Carrying a lower bound's operators from one molecule to another: 6 electrons in 5 orbitals of isodiazene with its N1–N2 bond stretched to 2.20 Å

Isodiazene (H₂N₂, SMILES [NH2+]=[N-], with its heavy atoms numbered from the left), with its N1–N2 bond stretched from 1.19 to 2.20 Å. It lies in the yz plane. We keep 6 electrons in 5 atom-centred combinations of RHF/6-31G* orbitals, and freeze the other 10. They are 1 = sp(N1→N2), 2 = p(N2→N1), 3 = px(N1), 4 = py(N2), 5 = px(N2).

Let a_p and b_p remove an up and a down electron from orbital p, and E_pq = a_p†a_q + b_p†b_q. Then H = Σ h_pq E_pq + ½ Σ (pq|rs) (E_pq E_rs − δ_qr E_ps) is defined by these rounded integrals, with h_pq = h_qp and (pq|rs) = (qp|rs) = (rs|pq). Any others are set to zero. That can drop small repulsion integrals, apart from their mean field, which we add to h. With that and the rounding, this H is only a model of the active space. Energies are in millihartree.
h11 = −2529, h22 = −2527, h33 = −2313, h44 = −2442, h55 = −2461, h12 = −25, h35 = 4
(11|11) = 697, (11|22) = 307, (11|33) = 592, (11|44) = 263, (11|55) = 264, (22|22) = 709, (22|33) = 256, (22|44) = 631, (22|55) = 641, (33|33) = 646, (33|44) = 226, (33|55) = 228, (44|44) = 704, (44|55) = 642, (55|55) = 725
(12|12) = 8, (13|13) = 41, (24|24) = 37, (25|25) = 38, (45|45) = 36
(11|12) = −15, (11|35) = −4, (22|12) = −25, (22|35) = −8, (33|12) = −13, (33|35) = −5, (44|12) = −25, (44|35) = −9, (55|12) = −25, (55|35) = −11
(12|35) = 2, (13|25) = 4, (14|24) = −2, (15|25) = −2

E₀ is the lowest energy of this finite-basis H for 6 electrons with total spin 0. ⟨H⟩ is linear in the moments γ_pq = ⟨E_pq⟩ and Γ(pq|rs) = ⟨E_pq E_rs⟩ − δ_qr γ_ps, the spin-free one- and two-electron reduced density matrices (RDMs). As H is real, we can take the state to be real, with γ_pq = γ_qp and Γ(pq|rs) = Γ(rs|pq) = Γ(qp|sr). Minimizing ⟨H⟩ over all values of the moments that meet a chosen set of necessary conditions is a semidefinite program, and gives a lower bound (the variational 2-RDM method, or bootstrap).

Our operators are the excitations E_pq, the triplet excitations M_pq = √6 b_p†a_q, the singlet pairs S_pq = b_q a_p + b_p a_q, the triplet pairs T_pq = √6 a_q a_p, the hole pairs S† and T†, and c_p = √2 a_p and c†. The square roots only clear fractions. Averaging a state over all directions of its spin leaves γ and Γ unchanged, so we always do so, for trial states too. Then γ and Γ determine the averages of our operators' products. Normal ordering gives
⟨E_pq†E_rs⟩ = δ_pr γ_qs + Γ(qp|rs)
⟨S_pq†S_rs⟩ = Γ(pr|qs) + Γ(ps|qr)
⟨T_pq†T_rs⟩ = Γ(pr|qs) − Γ(ps|qr)
For holes, add 2δ_pq w_rs + 2δ_rs w_pq − δ_ps w_rq − δ_rq w_ps to each Γ(pq|rs), where w = δ − γ.

The N-representability conditions that we impose are:
- Sum rules, two for the number of electrons and one for the total spin: Σ γ_pp = 6, Σ_r Γ(pq|rr) = 5γ_pq and Σ_r Γ(pr|rq) = −γ_pq.
- Box bounds: 0 ≤ γ_pp ≤ 2, 0 ≤ Γ(pp|qq) ≤ 4, and any other γ is within ±1 and Γ within ±2.
- ⟨A†A⟩ ≥ 0 for each single operator A above.
- The square O†O has ⟨O†O⟩ ≥ 0 for every real combination O of the operators in a chosen basis, so that their moment matrix ⟨A†B⟩ is positive semidefinite. It has a block for each type of operator, and the constant 1 counts as type E. Complete blocks give the P (S, T), Q (S†, T†) and G (E, M) conditions.

This H is small enough to diagonalize, so we do that first. To make a trial state, we take the main kets of the exact lowest state, and optimize and round their amplitudes. This trial state, which we don't normalize, gives an upper bound. In its kets, pq creates the singlet pair a_p†b_q† + a_q†b_p†, and pp creates a_p†b_p†.
ψ = 50|11 35 44⟩ + 29|12 33 44⟩ + 19|11 33 44⟩ + 17|12 35 44⟩ − 13|12 33 55⟩ − 12|11 22 35⟩ + 11|22 33 44⟩ − 8|11 33 55⟩ − 6|22 33 55⟩ + 5|11 44 55⟩ + 3|22 35 44⟩ + 2|13 25 44⟩
Its energy is U ≈ −8767.671. The orbitals hold 1.62, 0.44, 1.29, 1.84 and 0.81 electrons. By the gap we mean U minus the lower bound, and by a gain or loss a rise or fall of the lower bound. We also solve with complete blocks beforehand, and use that bound and E₀ to judge our progress and decide when to stop.

We start from 40 operators, and add 7 by a quick search that, after each solve, takes the candidate with the highest estimated gain per operator. That gives this basis:
Complete blocks: M, S
Block E: E11, E12, E21, E22, E33, E44, E55
The bound is then −8821.6.

At each step we look for single operators or small groups that would rule out the current minimizer, and shortlist them, mainly by cheap estimates that use ψ. We try each candidate by solving again, and keep the one that raises the bound most per operator. Those that we show or work through are picked afterwards: the winner, and a sample that favours large gains and violations. Choices are made before rounding, and ties or very near ties are broken arbitrarily. Gains, losses and computed bounds follow from the rounded gaps, so a very small gain or loss shows as zero. Moments, matrix entries, weights and other diagnostics are each rounded from unrounded values, so they can disagree in the last digits, or show as zero when small. Numbers are computed in floating point unless they are called proved. Proved bounds are rounded outwards, and the windows between them come from the printed numbers, as do percentages. By the minimizer we mean the optimal moments, taken near their analytic centre if they aren't unique.

If a square averages to −v at the minimizer, forcing it up to zero should raise the bound by about kv²/2, where k is its stiffness. A new operator often gains more than that, since it allows other squares too. One extra solve gives the stiffness of every square: 1/k = gᵀ(∇²Φ)⁻¹g, where g is the gradient of that average with respect to the independent moments, and Φ = −μ Σ log det is the interior-point solver's barrier, summed over the blocks and scalar inequalities, at the central path's point with μ = gap/200. These estimates can be a poor guide, so we leave them out at steps where box bounds account for much of the gap.

Step 1. The gap is 53.9. We try 22 candidates, and show 12.
(a) The minimizer has Γ(33|55) = 1.15 (0.90 in ψ) and Γ(33|33) = 0.32 (0.58 in ψ). For A = E33, B = E44, C = E53 and D = E55,
⟨A†A⟩ = γ33 + Γ(33|33) = 1.476
⟨A†B⟩ = Γ(33|44) = 1.904, ⟨B†B⟩ = γ44 + Γ(44|44) = 2.95
⟨A†C⟩ = Γ(33|35) = 0.423, ⟨B†C⟩ = Γ(35|44) = 1.32, ⟨C†C⟩ = γ33 + Γ(35|53) = 1.56
⟨A†D⟩ = Γ(33|55) = 1.154, ⟨B†D⟩ = Γ(44|55) = 1.60, ⟨C†D⟩ = γ35 + Γ(35|55) = 1.06, ⟨D†D⟩ = γ55 + Γ(55|55) = 1.41
So O = A − 0.6B + 0.6C − 0.6D has ⟨O†O⟩ = −0.12, against 0.75 in ψ.
Adding E53 would give the enlarged matrix the lowest eigenvalue −0.12, whose eigenvector's square has stiffness 370, which suggests a gain of 2.7. It gains 5.7.
(b) The minimizer has Γ(13|13) = −0.22 (0.00 in ψ; coefficient 41 in ⟨H⟩) and Γ(33|33) = 0.32 (0.58 in ψ). For A = S33†, B = S11† and C = S35†,
⟨A†A⟩ = 4 − 4γ33 + 2Γ(33|33) = 0
⟨A†B⟩ = 2Γ(13|13) = −0.44, ⟨B†B⟩ = 4 − 4γ11 + 2Γ(11|11) = 0
⟨A†C⟩ = −2γ35 + 2Γ(33|35) = −0.63, ⟨B†C⟩ = 2Γ(13|15) = 0.08, ⟨C†C⟩ = 2 − γ33 − γ55 + Γ(33|55) + Γ(35|53) = 1.35
So O = A + 0.8B + 0.3C has ⟨O†O⟩ = −0.92, against 0.11 in ψ.
Adding S11†, S33† and S35† would give eigenvalue −0.54 and stiffness 140, so we expect 20. They gain 16.5.
Gains from other candidates: E35 → 3.7; S11† and S33† → 7.0; S11†, S33† and S44† → 9.7; S12† and S33† → 0.5; S13† and S15† → 2.8; S13† and S25† → 2.6; S15† and S23† → 0.2; S33† and S44† → 1.9; S44† and S55† → 1.3; T12† and T35† → 0.8.
We keep E53, which moves an electron from px(N1) to px(N2).

In tables, O combines the new operators, and perhaps some already in the basis, so that its square has a negative average at the minimizer.

Steps 2 to 8, showing only what we keep:
step | gap | add | O | ⟨O†O⟩ | in ψ | gain
2 | 48.2 | E35 | E12 − E35 + 0.8 E33 − 0.8 E55 | −0.53 | 0.50 | 8.9
3 | 39.3 | S11†, S33† | S11† + S33† | −1.1 | 0.09 | 9.5
4 | 29.79 | S22†, S44†, S55† | S44† + 0.6 S55† + 0.2 S22† | −0.88 | 0.034 | 6.63
5 | 23.16 | S35† | S33† + 0.5 S35† + 0.5 S55† | −0.30 | 0.11 | 2.12
6 | 21.04 | S12† | S11† + 0.7 S12† + 0.5 S22† + 0.3 S44† | −0.11 | 0.18 | 0.88
7 | 20.16 | S13†, S15†, S23†, S25† | S13† + 0.4 S15† + 0.4 S25† + 0.3 S23† | −0.18 | 0.043 | 3.26
8 | 16.90 | T13†, T23†, T25† | T13† + 0.6 T23† + 0.3 T25† | −0.34 | 0.15 | 4.77

With 16 operators added, the gap is 12.13. We stop here, and accept this gap against the 9.44 that complete blocks would leave. We try removing each operator in turn, and drop 21 that add little. We keep these, with a gap of 12.56:
Block E: E11, E12, E21, E22, E33, E35, E44, E53, E55
Block M: all but M14, M23, M24, M34, M41, M42, M43, M44, M45, M53 and M54
Block S: S11, S12, S22, S35, S44, S55
Block S†: all but S14†, S15†, S24†, S34† and S45†
Block T†: T13†, T23†, T25†

The dual solution is a certificate: it writes ⟨H⟩ as the bound plus nonnegative terms, such as weighted squares. A term's slack is its value in ψ, so the slacks add up to the gap and show where the bound, or ψ, falls short. In a tight certificate, an operator's square can therefore have a large weight only if the operator nearly annihilates ψ. A certificate's split into squares isn't unique, so squares that we quote in different places can come from different splits.

The sum-of-squares certificate for the conditions that we chose, rounded to rational numbers and verified in exact arithmetic, proves E₀ ≥ −8780.23. These are some of its main squares:
weight | operator | slack
98 | E11 + 0.82 E33 − 0.81 E55 − 0.78 E44 + … | 4.4
56 | S11† + 0.43 S12† + 0.14 S22† + … | 0.7
42 | T13† + 0.47 T23† + 0.11 T25† | 0.9
14 | S22 − 0.53 S12 + 0.51 S55 + 0.36 S44 + … | 1.0
To see why E11 and E44 go together, note that E11|11 35 44⟩ = E44|11 35 44⟩. So this ket of ψ is annihilated by E11 − E44. Its square averages to 0.56 in ψ, against 2.9 for E11 alone.
The operator S11† + 0.4 S12† puts an electron into the combination of orbitals φ1 + 0.4φ2 (where φ_p is orbital p), which already holds 1.88 electrons. So its square averages to only 0.011 in ψ, against 0.078 for S11† alone.
The operator T13† + 0.4 T23† puts an electron into the combination of orbitals φ1 + 0.4φ2, which already holds 1.88 electrons. So its square averages to only 0.015 in ψ, against 0.20 for T13† alone.

With the trial state, we have proved −8780.23 ≤ E₀ ≤ −8767.67, a window of 12.56. Our earlier diagonalization gave E₀ ≈ −8768.64, so the lower bound is off by 11.59 and the upper by 0.97.

The next molecule: Dihydroxycarbene (CH₂O₂, SMILES O[C]O, with its heavy atoms numbered from the left), with its C–O3–H5 angle set to 180°. It lies in the xy plane. Bond lengths in Å: O3–H5 0.99. We keep 6 electrons in 5 atom-centred combinations of RHF/def2-SVP orbitals, and freeze the other 18. They are 1 = s(H5), 2 = sp(O3→H5), 3 = pz(C), 4 = p(O3), 5 = pz(O3). We choose molecules whose active orbitals, when localized, have the same pattern of σ and π bonds, if any. We number each one's orbitals to match the last as well as we can, by their integrals and mean-field density, and carry each operator over by those numbers. H now has these integrals:
h11 = −2623, h22 = −4585, h33 = −1758, h44 = −3857, h55 = −3898, h12 = −423, h14 = −18, h24 = −23, h35 = −116
(11|11) = 735, (11|22) = 553, (11|33) = 220, (11|44) = 428, (11|55) = 432, (22|22) = 1080, (22|33) = 303, (22|44) = 777, (22|55) = 794, (33|33) = 607, (33|44) = 341, (33|55) = 347, (44|44) = 760, (44|55) = 698, (55|55) = 789
(12|12) = 16, (14|14) = 10, (15|15) = 10, (24|24) = 104, (25|25) = 107, (35|35) = 5, (45|45) = 38
(11|12) = 16, (11|14) = 5, (11|24) = 3, (11|35) = −2, (22|12) = −13, (22|14) = 2, (22|35) = −17, (33|12) = −2, (33|35) = −5, (44|12) = −11, (44|14) = 3, (44|24) = 7, (44|35) = −5, (55|12) = −11, (55|14) = 2, (55|24) = 2, (55|35) = −6
(14|24) = 13, (15|25) = 13, (23|25) = −9, (25|45) = 3

As before, we first diagonalize H, solve with complete blocks, and make a trial state:
ψ = 500|22 44 55⟩ + 353|12 44 55⟩ + 212|22 35 44⟩ + 176|11 44 55⟩ + 133|12 35 44⟩ + 55|11 35 44⟩ + 47|22 33 44⟩ + 25|12 33 44⟩ − 9|11 22 44⟩ − 9|11 22 55⟩ + 9|11 33 44⟩ + 9|13 25 44⟩ − 3|11 22 35⟩
Its energy is U ≈ −14314.366, and its correlation energy, counted from the determinant of its most occupied natural orbitals, is 18.6. The orbitals hold 0.56, 1.44, 0.24, 2.00 and 1.76 electrons.

With the same 42 operators, the bound is −14435.6 and the gap is 121.2. This is what removing some of them would lose, for the last H and for this one:
operator | loss before | loss now
M13 | 2.88 | 0.4
M21 | 0.46 | 1.6
M55 | 2.77 | 1.4
S22† | 10.21 | 36.9
S35† | 2.87 | 2.7
S55† | 16.01 | 31.4
T13† | 8.23 | 0.1
T25† | 4.71 | 0.1

Step 1. The gap is 121.2. We try 30 candidates, and show 6.
Terms with most slack, taking at most one from each block: 16(1 − γ24) has 16; 8.0(2 + Γ(24|44)) has 16; 6.0(2 − Γ(14|33)) has 12.
The off-diagonal moments that lower the minimizer's energy most, relative to ψ, are γ24 = 1 (0.00 in ψ; coefficient −46 in ⟨H⟩), γ14 = 1 (0.00 in ψ; coefficient −36 in ⟨H⟩) and Γ(24|44) = −2 (0.00 in ψ; coefficient 14 in ⟨H⟩).
add | O | ⟨O†O⟩ | in ψ | gain
E24 | E24 − 0.8 E22 + 0.6 E44 | −6.4 | 0.79 | 53.4
E42 | E42 − 0.9 E33 | −3.4 | 0.21 | 58.9
S14 | S11 + S14 | −7.2 | 0.78 | 8.5
S24 | S24 − 0.7 S22 + 0.6 S55 | −6.9 | 3.5 | 27.4
S24† | S24† + S44† | −12 | <0.1 | 42.0
S34† | S34† − 0.8 S23† | −2.1 | 0.33 | 0.0
We keep E42, which moves an electron from sp(O3→H5) to p(O3). Since E42 puts an electron into the nearly full p(O3), it nearly annihilates ψ, and its square averages to only 0.0003 there. The new certificate has E42 in the square of E42 − 0.03 E22 − 0.03 E33 + 0.012 E44 + …, with weight 171, and its cross terms with E42 supply 4.0 of the coefficient 14 of Γ(24|44) in ⟨H⟩.

Step 2. The gap is 62.3. We try 31 candidates.
Slack in each block or other part of the certificate, leaving out any that rounds to zero: box bounds 58, E 2, M 1, S† 1.
Terms with most slack: 6.0(2 − Γ(14|33)) has 12; 6.0(2 + Γ(25|45)) has 12; 6.0(2 + Γ(25|54)) has 12.
Off the diagonal, the energy is lowered most by γ14 = 1 (0.00 in ψ; coefficient −36 in ⟨H⟩), Γ(11|14) = −2 (0.00 in ψ; coefficient 10 in ⟨H⟩) and Γ(25|45) = −2 (0.00 in ψ; coefficient 6 in ⟨H⟩).
As a check, we then solve for each operator not yet in block E, with these gains: the constant → 0.0; E13 → 0.0; E14 → 16.0; E15 → 0.0; E23 → 0.0; E24 → 8.6; E25 → 0.0; E31 → 0.0; E32 → 0.0; E34 → 0.0; E41 → 33.7; E43 → 0.0; E45 → 0.0; E51 → 0.0; E52 → 0.0; E54 → 0.0.
And for each not yet in block M: M14 → 14.9; M23 → 0.5; M24 → 10.6; M34 → 0.0; M41 → 11.8; M42 → 17.8; M43 → 6.0; M44 → 0.0; M45 → 22.7; M53 → 2.0; M54 → 19.0.
And for each not yet in block S: S13 → 0.0; S14 → 8.7; S15 → 0.0; S23 → 0.0; S24 → 10.7; S25 → 0.0; S33 → 1.6; S34 → 0.0; S45 → 0.0.
And for each not yet in block S†: S14† → 18.8; S15† → 0.7; S24† → 14.7; S34† → 0.0; S45† → 11.7.
The best of these is also the best of our candidates. We keep E41, which moves an electron from s(H5) to p(O3). Since E41 puts an electron into the nearly full p(O3), it nearly annihilates ψ, and its square averages to only 0.0003 there. The new certificate has E41 in the square of E41 + 0.12 E42 + 0.01 E11 + …, with weight 143, and its cross terms with E41 supply 3.0 of the coefficient 10 of Γ(11|14) in ⟨H⟩.

Step 3. The gap is 28.57. We try 30 candidates, and show 11.
(a) The minimizer has Γ(23|34) = 1.72 (0.00 in ψ; coefficient 0 in ⟨H⟩). For A = T34† and B = T23†,
⟨A†A⟩ = 6 − 3γ33 − 3γ44 + Γ(33|44) − Γ(34|43) = 0.00
⟨A†B⟩ = 3γ24 + Γ(23|34) − Γ(24|33) = 1.91, ⟨B†B⟩ = 6 − 3γ22 − 3γ33 + Γ(22|33) − Γ(23|32) = 1.49
So O = A − 0.7B has ⟨O†O⟩ = −1.9, against 0.74 in ψ.
Adding T34† gains 10.74.
(b) The minimizer has Γ(25|54) = −2 (0.00 in ψ; coefficient 6 in ⟨H⟩). For A = T45† and B = T25†,
⟨A†A⟩ = 6 − 3γ44 − 3γ55 + Γ(44|55) − Γ(45|54) = 0
⟨A†B⟩ = −3γ24 + Γ(24|55) − Γ(25|54) = 1.91, ⟨B†B⟩ = 6 − 3γ22 − 3γ55 + Γ(22|55) − Γ(25|52) = 0.20
So O = A − 0.9B has ⟨O†O⟩ = −3.3, against 0.15 in ψ.
Adding T45† would constrain Γ(25|54), whose box-bound term has slack 12.0. It gains 11.38.
Gains from other candidates: E25, E45 and E52 → 23.64; E45 and E52 → 11.82; E45, E52 and E54 → 22.27; M42 → 13.14; M45 → 20.78; M54 → 18.98; S24† → 13.19; S45† → 11.66; T23 and T34 → 5.64.
We keep M45, which moves an electron from pz(O3) to p(O3) and flips its spin. The new certificate has M45 in the square of M45 − 0.16 M25 − 0.05 M52, with weight 19, and its cross terms with M45 supply all of the coefficient 6 of Γ(25|45) in ⟨H⟩.

Steps 4 to 9, showing only what we keep:
step | gap | add | O | ⟨O†O⟩ | in ψ | gain
4 | 7.79 | M42 | M42 − 0.7 M55 | −1.2 | 0.34 | 4.25
5 | 3.54 | M53 | M53 − 0.8 M21 − 0.3 M12 + 0.2 M33 | −0.10 | 0.008 | 1.78
6 | 1.756 | S15† | S25† + 0.44 S15† | −0.0012 | 0.0016 | 0.141
7 | 1.615 | S14† | S14† − 0.9 S35† − 0.3 S33† | −0.045 | 0.011 | 0.078
8 | 1.537 | T15† | T15† − 0.6 T23† | −0.0045 | 0.010 | 0.082
9 | 1.455 | E31, E52 | E52 + 0.6 E31 | −0.0034 | 0.0023 | 0.167

With 10 operators added, the gap is 1.288. We stop here to keep the program small. We try removing each operator in turn, and drop 10 that add little. We keep these, with a gap of 1.291:
Block E: E11, E12, E21, E22, E31, E33, E35, E41, E42, E44, E52, E53, E55
Block M: M11, M12, M21, M22, M33, M35, M42, M45, M51, M52, M53, M55
Block S: S11, S12, S22, S35, S44, S55
Block S†: all but S24†, S33†, S34† and S45†

The sum-of-squares certificate for the conditions that we chose, rounded to rational numbers and verified in exact arithmetic, proves E₀ ≥ −14315.658. These are some of its main squares:
weight | operator | slack
253 | E21 + 0.82 E11 − 0.55 E22 − 0.33 E12 + … | 0.09
103 | S11 − 0.9 S12 + 0.28 S22 + … | 0.06
94 | S22† + 0.83 S12† + 0.25 S55† + 0.24 S11† + … | 0.21
78 | M55 + 0.42 M33 + 0.42 M22 + 0.31 M12 + … | 0.21
The operator E21 − 0.6 E22 takes an electron from the antibonding combination of s(H5) and sp(O3→H5), φ1 − 0.6φ2, which holds only 0.012 electrons. So its square averages to only 0.023 in ψ, against 1.0 for E21 alone.

With the trial state, we have proved −14315.658 ≤ E₀ ≤ −14314.366, a window of 1.292, or 6.9% of ψ's correlation energy. Our earlier diagonalization gave E₀ ≈ −14314.425, so the lower bound is off by 1.233 and the upper by 0.059.

Here is a summary, with the gap that each H has if we give it the final basis, or complete blocks:
molecule | gap at first | added | dropped | kept | gap then | with the final basis | with complete blocks
1 | 53.9 | 16 | 21 | 42 | 12.56 | 117.7 | 9.44
2 | 121.2 | 10 | 10 | 42 | 1.291 | 1.291 | 0.442